A two-dimensional trion with unlike holes: a lower bound from the local energy, built term by term

Particles 1, 2 and 3 move in the xy plane with masses 20, 100 and 1 and charges 1, 1 and −1, and their centre of mass is at rest. The distances of 1 and 2 from 3 are a and b, and from each other u. Throughout, ∇² stands for Σ∇ᵢ²/mᵢ and ∇f·∇g for Σ∇ᵢf·∇ᵢg/mᵢ, summed over the moving particles. E is the ground-state energy. In units with ħ = 1, in which the Coulomb energy of unit charges at unit distance is 1,
  H = −∇²/2 + V, with V = −1/a − 1/b + 1/u.
A large variational calculation gives E ≈ −2.49054 (computed), and the continuum starts at −200/101. The task is to prove a lower bound without a basis set.

The configurations are |a − b| ≤ u ≤ a + b. The cosines of the triangle's angles at 1, 2 and 3 are c₁ = (a² + u² − b²)/(2au), c₂ = (b² + u² − a²)/(2bu) and c = (a² + b² − u²)/(2ab). The lowest state is unique and has no nodes, so it is a function of a, b and u. With Δ = ∇²,
  |∇a|² = 21/20, |∇b|² = 101/100, |∇u|² = 3/50, ∇a·∇b = c, ∇a·∇u = c₁/20, ∇b·∇u = c₂/100, Δa = 21/(20a), Δb = 101/(100b), Δu = 3/(50u).

The local energy of φ = exp(−S) is
  W = Hφ/φ = V + ΔS/2 − |∇S|²/2.
For any state ψ of this form, integration by parts gives ⟨ψ|H − W|ψ⟩ = ∫|∇ψ − ψ∇φ/φ|²/2 ≥ 0, so E ≥ inf W (Barta's inequality). Here S must be finite inside the region. It may have cusps, but no kink across a surface, which would add a delta function to W. W is concave in the coefficients of S, so optimizing them is a convex problem with one constraint for each configuration, and only a few constraints are active. Adding a multiple of f to S changes W at the rate Δf/2 − ∇S·∇f. It can raise the best bound by at most its coefficient times the sum of these rates, weighted by the active constraints' Lagrange multipliers. Limits are for ε → 0⁺. Where W diverges, the constraint is that its leading coefficient is not negative, and the rates are those of that coefficient. The rates use the printed coefficients. Multipliers and optimized values are only computed. The multipliers add up to 1, apart from those where W diverges, and negligible ones are left out. “Proved” means that W ≥ the bound, with its denominators cleared, was verified rigorously for all configurations by Bernstein subdivision. Proved bounds are rounded down, and the gaps and their percentages come from the bounds and E as printed.

Start with S = αa + βb + γu, for which
  W = (21α − 40)/(40a) + (101β − 200)/(200b) + (3γ + 100)/(100u) − 21α²/40 − 101β²/200 − 3γ²/100 − αβc − αγc₁/20 − βγc₂/100.
With γ = 0, β = 2 and α = 1.91, E ≥ −7.8 is proved, which leaves a gap of 5.3 to the computed E.
At the optimum, the active constraints are:
  (1) a = 1/ε + 0.5, b = 0.5, u = 1/ε (particle 1 far away, in line on the same side of 3): W → −0.525α² − αβ − 0.05αγ − 0.505β² + 0.01βγ − 0.03γ² + 1.01β − 2, multiplier 0.5
  (2) a = 0.5, b = 1/ε + 0.5, u = 1/ε (particle 2 far away, in line on the same side of 3): W → −0.525α² − αβ + 0.05αγ − 0.505β² − 0.01βγ − 0.03γ² + 1.05α − 2, multiplier 0.5
  (3) a = 0.5 + ε, b = ε, u = 0.5 (particle 2 at 3, in line on the same side of 3): εW → 0.505β − 1, multiplier 6.7
  (4) a = ε, b = 0.5 + ε, u = 0.5 (particle 1 at 3, in line on the same side of 3): εW → 21α/40 − 1, multiplier 6.6
Constraint (1) lies on a = 1/ε + ℓ, b = ℓ, u = 1/ε for some ℓ, where
  W → (101β − 200)/(200ℓ) − 3(5α/6 − β/6 + γ)²/100 − 121(α + β)²/240.

Each new term comes from a scan of simple ones, with constants sized from the variational wave function. Every candidate in turn is added, with all the coefficients roughly optimized, and one is picked by how much of the gap it closes, with a penalty for a long Δf. The other candidates shown are sampled afterwards, favouring those that gain, but leaving out any that beat it or nearly tie. Pairs of the candidates shown are tried too, though some may be skipped. A pair is kept only if it looks clearly better than those tried that include the term picked and have no tiny coefficient. The search also tries dropping a term that it added earlier, or changing any constant in it. These tries are reported only when they are adopted.

Round 1. About 160 candidates are tried for a term δf, including these:
  f = (b − u)²/(0.5 + a)², Δf = 101(b − u)/(50b(0.5 + a)²) − 3(b − u)/(25u(0.5 + a)²) + (107 − 2c₂)/(50(0.5 + a)²) − 21(b − u)²/(10a(0.5 + a)³) + 2(b − u)(c₁ − 20c)/(5(0.5 + a)³) + 63(b − u)²/(10(0.5 + a)⁴).
  f = (b − u)²/(2 + a)², Δf = 101(b − u)/(50b(2 + a)²) − 3(b − u)/(25u(2 + a)²) + (107 − 2c₂)/(50(2 + a)²) − 21(b − u)²/(10a(2 + a)³) + 2(b − u)(c₁ − 20c)/(5(2 + a)³) + 63(b − u)²/(10(2 + a)⁴).
  f = a²/(b + u), Δf = 21/(5(b + u)) − 101a²/(100b(b + u)²) − 3a²/(50u(b + u)²) − a(20c + c₁)/(5(b + u)²) + a²(107 + 2c₂)/(50(b + u)³).
  f = b²/(a + u), Δf = 101/(25(a + u)) − 21b²/(20a(a + u)²) − 3b²/(50u(a + u)²) − b(100c + c₂)/(25(a + u)²) + b²(111 + 10c₁)/(50(a + u)³).
  f = ab/(a + b + u), Δf = (a⁴ − 2a³b + 101a³u + 200a²u² − 10ab³ − 200abu² + 5b⁴ + 105b³u + 200b²u² − 100u⁴)/(100abu(a + b + u)²).
  f = au/(a + u), Δf = (6a⁴ + 4a³u − 10ab²u − 95au³ + 105u⁴)/(100au(a + u)³).
With all the coefficients optimized again:
  f | rates at (1), (2), (3), (4) | weighted sum | best δ | bound
  (b − u)²/(0.5 + a)² | 0, −2.8, −0.51, 0 | −4.8 | no gain (meaning under about 1% of what is left to gain)
  (b − u)²/(2 + a)² | 0, −0.49, −0.081, 0 | −0.79 | no gain
  a²/(b + u) | −5.0, 0, −0.51, 0 | −5.9 | −0.23 | −6.9
  b²/(a + u) | 0, −5.0, 0, −0.53 | −6.0 | −0.21 | −7.0
  ab/(a + b + u) | −1.5, −1.5, 0.25, 0.26 | 1.9 | 0.87 | −6.0
  au/(a + u) | −1.0, −3.0, 0, 0.53 | 1.5 | no gain
Keep ab/(a + b + u), so that S = αa + βb + γu + δab/(a + b + u).
With δ = 0.87, γ = 0.2, β = 1.55 and α = 1.5, E ≥ −6.2 is proved, which leaves a gap of 3.7.
At the optimum, the active constraints are:
  (1) a = 1/ε² + 1/ε, b = 1/ε² + 1/ε, u = 2/ε (both far away, in the same direction from 3): W → −0.525α² − αβ − 0.5125αδ − 0.505β² − 0.5025βδ − 0.03γ² + 0.015γδ − 0.12875δ², multiplier 0.59
  (2) a = 2/ε, b = 1/ε, u = 1/ε (both far away, in line on the same side of 3): multiplier 0.41
  (3) a = 1/ε + ε, b = ε, u = 1/ε (particle 2 at 3, particle 1 far away, in line on the same side of 3): εW → 0.505β + 0.2525δ − 1, multiplier 4.9
  (4) a = 0.25ε, b = ε, u = 1.25ε (both at 3, in line on opposite sides of 3): εW → 2.1α + 0.505β + 0.024γ + 0.37238δ − 4.2, multiplier 1.2
  (5) a = 0.42ε, b = ε, u = 1.42ε (both at 3, in line on opposite sides of 3): the coefficient of 1/ε in W, multiplier 0.75

Round 2. About 160 candidates are tried for a term ηf, including these:
  f = 1/(0.5 + a + b), Δf = −21/(20a(0.5 + a + b)²) − 101/(100b(0.5 + a + b)²) + (103 + 100c)/(25(0.5 + a + b)³).
  f = u², Δf = 6/25. It makes ε²W → −3η²/25 at a = 0.5, b = 1/ε + 0.5, u = 1/ε, so η = 0.
  f = 1/(3 + a + b), Δf = −21/(20a(3 + a + b)²) − 101/(100b(3 + a + b)²) + (103 + 100c)/(25(3 + a + b)³).
  f = (b − u)²/(1 + b + u)³.
With all the coefficients optimized again:
  f | rates at (1), (2), (3), (4), (5) | weighted sum | best η | bound
  1/(0.5 + a + b) | 0, 0, 0, −10, −7.0 | −17 | −0.31 | −3.6
  1/(3 + a + b) | 0, 0, 0, −0.29, −0.20 | −0.50 | −6.7 | −5.1
  (b − u)²/(1 + b + u)³ | 0, 0, 0, 0, 0 | 0 | no gain
Keep 1/(0.5 + a + b), so that S = αa + βb + γu + δab/(a + b + u) + η/(0.5 + a + b).
With η = −0.3, δ = 2.6, γ = 1, β = 0.7 and α = 0.61, E ≥ −3.67 is proved, which leaves a gap of 1.2.
At the optimum, the active constraints are:
  (1) a = 0.748, b = 0.152, u = 0.596 (in line on the same side of 3): multiplier 0.4
  (2) a = 0.146, b = 0.755, u = 0.609 (in line on the same side of 3): multiplier 0.35
  (3) a = 0.136, b = 0.141, u = 0.243 (123° apart as seen from 3): multiplier 0.25

Round 3. About 160 candidates are tried for a term ζf, including these:
  f = (a − b)²/(2 + u)², Δf = 21(a − b)/(10a(2 + u)²) − 101(a − b)/(50b(2 + u)²) + (103 − 100c)/(25(2 + u)²) − 3(a − b)²/(25u(2 + u)³) + 2(a − b)(c₂ − 5c₁)/(25(2 + u)³) + 9(a − b)²/(25(2 + u)⁴).
  f = ln(0.3 + b² + u²), Δf = 2(321 + 10a² + 50b² + 1000u²)/(5(3 + 10b² + 10u²)²).
  f = ln(1 + (a − b)²), Δf = 21(a − b)/(10a(1 + (a − b)²)) − 101(a − b)/(50b(1 + (a − b)²)) + (103 − 100c)/(25(1 + (a − b)²)) + 2(100c − 103)(a − b)²/(25(1 + (a − b)²)²).
  f = bu/(0.5 + b + u)², Δf = 3b/(50u(0.5 + b + u)²) + 101u/(100b(0.5 + b + u)²) + c₂/(50(0.5 + b + u)²) − b(9 + c₂)/(25(0.5 + b + u)³) − u(303 + 2c₂)/(50(0.5 + b + u)³) + 3bu(107 + 2c₂)/(50(0.5 + b + u)⁴).
  f = au/(a + u).
  f = (a − b)²/(0.5 + a + b)³.
With all the coefficients optimized again:
  f | rates at (1), (2), (3) | weighted sum | best ζ | bound
  (a − b)²/(2 + u)² | −0.47, −0.52, 0.62 | −0.22 | −0.44 | −3.55
  ln(0.3 + b² + u²) | 1.5, −2.6, 4.5 | 0.82 | 0.12 | −3.56
  ln(1 + (a − b)²) | −2.4, −2.5, 3.1 | −1.1 | −0.038 | −3.58
  bu/(0.5 + b + u)² | −0.40, −0.15, 0.029 | −0.21 | −0.45 | −3.55
  au/(a + u) | −0.61, −0.52, 0.14 | −0.39 | −0.067 | −3.60
  (a − b)²/(0.5 + a + b)³ | 0.95, 0.93, 6.7 | 2.4 | 0.23 | −3.25
Keep (a − b)²/(0.5 + a + b)³, so that S = αa + βb + γu + δab/(a + b + u) + η/(0.5 + a + b) + ζ(a − b)²/(0.5 + a + b)³.
With ζ = 0.23, η = −0.35, δ = 3.2, γ = 0.8, β = 0.5 and α = 0.44, E ≥ −3.28 is proved, which leaves a gap of 0.79.
At the optimum, the active constraints are:
  (1) a = 1/ε² + 1/ε, b = 1/ε² + 1/ε, u = 2/ε (both far away, in the same direction from 3): W → −0.525α² − αβ − 0.5125αδ − 0.505β² − 0.5025βδ − 0.03γ² + 0.015γδ − 0.12875δ², multiplier 0.4
  (2) a = 0.206, b = 0.181, u = 0.279 (92° apart as seen from 3): multiplier 0.36
  (3) a = 0.376, b = 0.121, u = 0.337 (62° apart as seen from 3): multiplier 0.24
  (4) a = ε, b = 0.9 + ε, u = 0.9 (particle 1 at 3, in line on the same side of 3): εW → 21α/40 + 21δ/80 − 7425ζ/10976 − 15η/56 − 1, multiplier 1.6
  (5) a = 0.9 + ε, b = ε, u = 0.9 (particle 2 at 3, in line on the same side of 3): εW → 0.505β + 0.2525δ − 49995ζ/76832 − 101η/392 − 1, multiplier 0.36

Round 4. About 160 candidates are tried for a term κf, including these:
  f = ln(3 + a² + b²), Δf = (618 + a² + 5b² + 100u²)/(25(3 + a² + b²)²).
  f = u(a − b)/(1 + a + b).
  f = u(a − b)/(0.5 + a + b).
  f = ln(2 + u²), Δf = 12/(25(2 + u²)²).
  f = ln(0.3 + a² + b²), Δf = 4(309 + 5a² + 25b² + 500u²)/(5(3 + 10a² + 10b²)²).
With all the coefficients optimized again:
  f | rates at (1), (2), (3), (4), (5) | weighted sum | best κ | bound
  ln(3 + a² + b²) | 0, 0.93, 0.57, 0, 0 | 0.47 | 0.099 | −3.21
  u(a − b)/(1 + a + b) | 0, −0.019, −0.48, 0.37, −0.35 | 0.34 | no gain
  u(a − b)/(0.5 + a + b) | 0, −0.031, −0.62, 0.55, −0.53 | 0.53 | no gain
  ln(2 + u²) | 0, 0.029, 0.026, 0, 0 | 0.017 | 3.7 | −3.21
  ln(0.3 + a² + b²) | 0, 6.7, 2.3, 0, 0 | 3.0 | 0.095 | −3.04
Keep ln(0.3 + a² + b²), so that S = αa + βb + γu + δab/(a + b + u) + η/(0.5 + a + b) + ζ(a − b)²/(0.5 + a + b)³ + κ ln(0.3 + a² + b²).
With κ = 0.1, ζ = 0.37, η = −0.38, δ = 4.14, γ = 0.7, β = 0.23 and α = 0.15, E ≥ −3.07 is proved, which leaves a gap of 0.58.

So far, S = 0.15a + 0.23b + 0.7u + 4.14ab/(a + b + u) − 0.38/(0.5 + a + b) + 0.37(a − b)²/(0.5 + a + b)³ + 0.1 ln(0.3 + a² + b²)
gives E ≥ −3.07. The gap is 11% of the first one, and 110% of the binding energy. Optimized, all the terms give −3.04, and leaving out one that was added earlier would give:
  without ab/(a + b + u): −7.7
  without 1/(0.5 + a + b): −6.0
  without (a − b)²/(0.5 + a + b)³: −3.62

The search went further. Those steps are left out, as each gained little or was not proved, but they did lead to a better bound. The best one proved is E ≥ −2.98, which leaves a gap of 0.49, and comes from
  S = 0.13a + 0.21b − 12.1u + 4ab/(a + b + u) − 0.43/(0.5 + a + b) + 0.32(a − b)²/(0.5 + a + b)³ + 0.1 ln(0.3 + a² + b²) + 15u²/(0.3 + u).